Ising triangular-lattice fragment of seven spins with a uniform cavity mode

With Pauli matrices X, Y, Z, and no cut-off on the quanta, whose energy is the unit,
H = h + a†a + gV(a + a†), g = 0.2,
h = 0.5(X₁ + X₂ + X₃ + X₄ + X₅ + X₆ + X₇) − 0.5(Z₁Z₂ + Z₂Z₃ + Z₃Z₄ + Z₄Z₅ + Z₄Z₆ + Z₄Z₇ + Z₅Z₆ + Z₆Z₇),
V = Z₁ + Z₂ + Z₃ + Z₄ + Z₅ + Z₆ + Z₇.
Enclose the lowest energy E.

Bounds are rounded outwards (lower ones down, upper ones up). Gaps come from the printed numbers.

h has the lowest level −4.946. With |A|² = A†A, dropping |a + gV|² leaves h − 0.04V² ≥ −6.546, where
V² = 7 + 2(Z₁Z₂ + Z₁Z₃ + Z₁Z₄ + Z₁Z₅ + Z₁Z₆ + Z₁Z₇ + Z₂Z₃ + Z₂Z₄ + Z₂Z₅ + Z₂Z₆ + Z₂Z₇ + Z₃Z₄ + Z₃Z₅ + Z₃Z₆ + Z₃Z₇ + Z₄Z₅ + Z₄Z₆ + Z₄Z₇ + Z₅Z₆ + Z₅Z₇ + Z₆Z₇).
The bound ignores the commutators
C = [h, V] = −i(Y₁ + Y₂ + Y₃ + Y₄ + Y₅ + Y₆ + Y₇),
D = [V, C] = −2(X₁ + X₂ + X₃ + X₄ + X₅ + X₆ + X₇),
C†C = 7 + 2(Y₁Y₂ + Y₁Y₃ + Y₁Y₄ + Y₁Y₅ + Y₁Y₆ + Y₁Y₇ + Y₂Y₃ + Y₂Y₄ + Y₂Y₅ + Y₂Y₆ + Y₂Y₇ + Y₃Y₄ + Y₃Y₅ + Y₃Y₆ + Y₃Y₇ + Y₄Y₅ + Y₄Y₆ + Y₄Y₇ + Y₅Y₆ + Y₅Y₇ + Y₆Y₇).

Eigenstates have ⟨[H, Va]⟩ = ⟨(C − V)a − gV²⟩ = 0. Adding cg times this and its adjoint turns the square into |a + g(1 − c)V − gcC|², and leaves h − g²[(1 + c²)V² − c(1 − c)D + c²C†C]. Its lowest level, a lower bound on E for any c, is at least −6.543 at c = 0.02, −6.542 at 0.03, −6.542 at 0.05, −6.549 at 0.1 and −6.567 at 0.15 (near the best of eleven values tried, 60 ms in all). For c = 0.05 the operator is
h − 0.0401V² + 0.0019D − 0.0001C†C = −0.2814 + 0.4962(X₁ + X₂ + X₃ + X₄ + X₅ + X₆ + X₇) − 0.0002(Y₁Y₂ + Y₁Y₃ + Y₁Y₄ + Y₁Y₅ + Y₁Y₆ + Y₁Y₇ + Y₂Y₃ + Y₂Y₄ + Y₂Y₅ + Y₂Y₆ + Y₂Y₇ + Y₃Y₄ + Y₃Y₅ + Y₃Y₆ + Y₃Y₇ + Y₄Y₅ + Y₄Y₆ + Y₄Y₇ + Y₅Y₆ + Y₅Y₇ + Y₆Y₇) − 0.5802(Z₁Z₂ + Z₂Z₃ + Z₃Z₄ + Z₄Z₅ + Z₄Z₆ + Z₄Z₇ + Z₅Z₆ + Z₆Z₇) − 0.0802(Z₁Z₃ + Z₁Z₄ + Z₁Z₅ + Z₁Z₆ + Z₁Z₇ + Z₂Z₄ + Z₂Z₅ + Z₂Z₆ + Z₂Z₇ + Z₃Z₅ + Z₃Z₆ + Z₃Z₇ + Z₅Z₇).

The adiabatic bound works with the coordinate q = (a + a†)/2 instead. The zero-point energy of an oscillator of frequency κ gives a†a ≥ (1 − κ²)q² − (1 − κ)/2, and what is left can be minimized at each q. The lowest level of h + 0.4qV is concave in q, so it lies above its chords, and its slope is at most 2.8 in size. At q = 0, ±0.2, …, ±1.6 it is at least −4.947, −5.383, −5.872, −6.375, −6.889, −7.409, −7.934, −8.463, −8.996. With κ = 0.15 the worst piece is −4.76 − 2.645q + 0.9775q² − 0.425, at q ≈ 1.353, so E ≥ −6.975. A finer and wider grid gives −6.974 at κ = 0.15, and a coherent state at q = 1.3 gives E ≤ −6.507.

Ritz gives −5.725 with 1 quantum, −6.124 with 2, −6.440 with 4 and −6.51655 with 8. From below, E ≥ x if every 128×128 pivot Fₙ = h + n − x − (n + 1)g²VFₙ₊₁⁻¹V is positive, where a completed square shows Fₙ ≥ n/2 for large n. With that and Ritz at 23 quanta, E is in [−6.5171711, −6.5171710] (0.3 s). Relative to the shift from h's level (≈ 1.57) the gaps are 1.8% (square), 1.6% (commutator) and 29% (adiabatic).

uncertified means | h | V² | D | C†C
lowest level at c = 0 | −4.79 | 43.82 | 4.77 | 6.10
at c = 0.05 | −4.79 | 43.92 | 4.72 | 6.13
Ritz state, with ⟨a†a⟩ ≈ 1.7 | −4.76 | 44.37 | 4.47 | 6.65

As g varies, with the lower bounds on the left:
g | square | commutator (c) | adiabatic (κ) | E | coherent state
0.05 | −5.031 | −5.030 (0.1) | −5.230 (0.7) | [−5.025, −5.024] | −4.999
0.1 | −5.302 | −5.300 (0.05) | −5.637 (0.45) | [−5.284, −5.283] | −5.264
0.15 | −5.798 | −5.795 (0.05) | −6.198 (0.25) | [−5.773, −5.772] | −5.760
0.2 | −6.546 | −6.542 (0.05) | −6.974 (0.15) | [−6.518, −6.517] | −6.507
0.3 | −8.820 | −8.816 (0.03) | −9.272 (0.05) | [−8.792, −8.791] | −8.783
0.4 | −12.132 | −12.128 (0.02) | −12.598 (0.05) | [−12.107, −12.106] | −12.101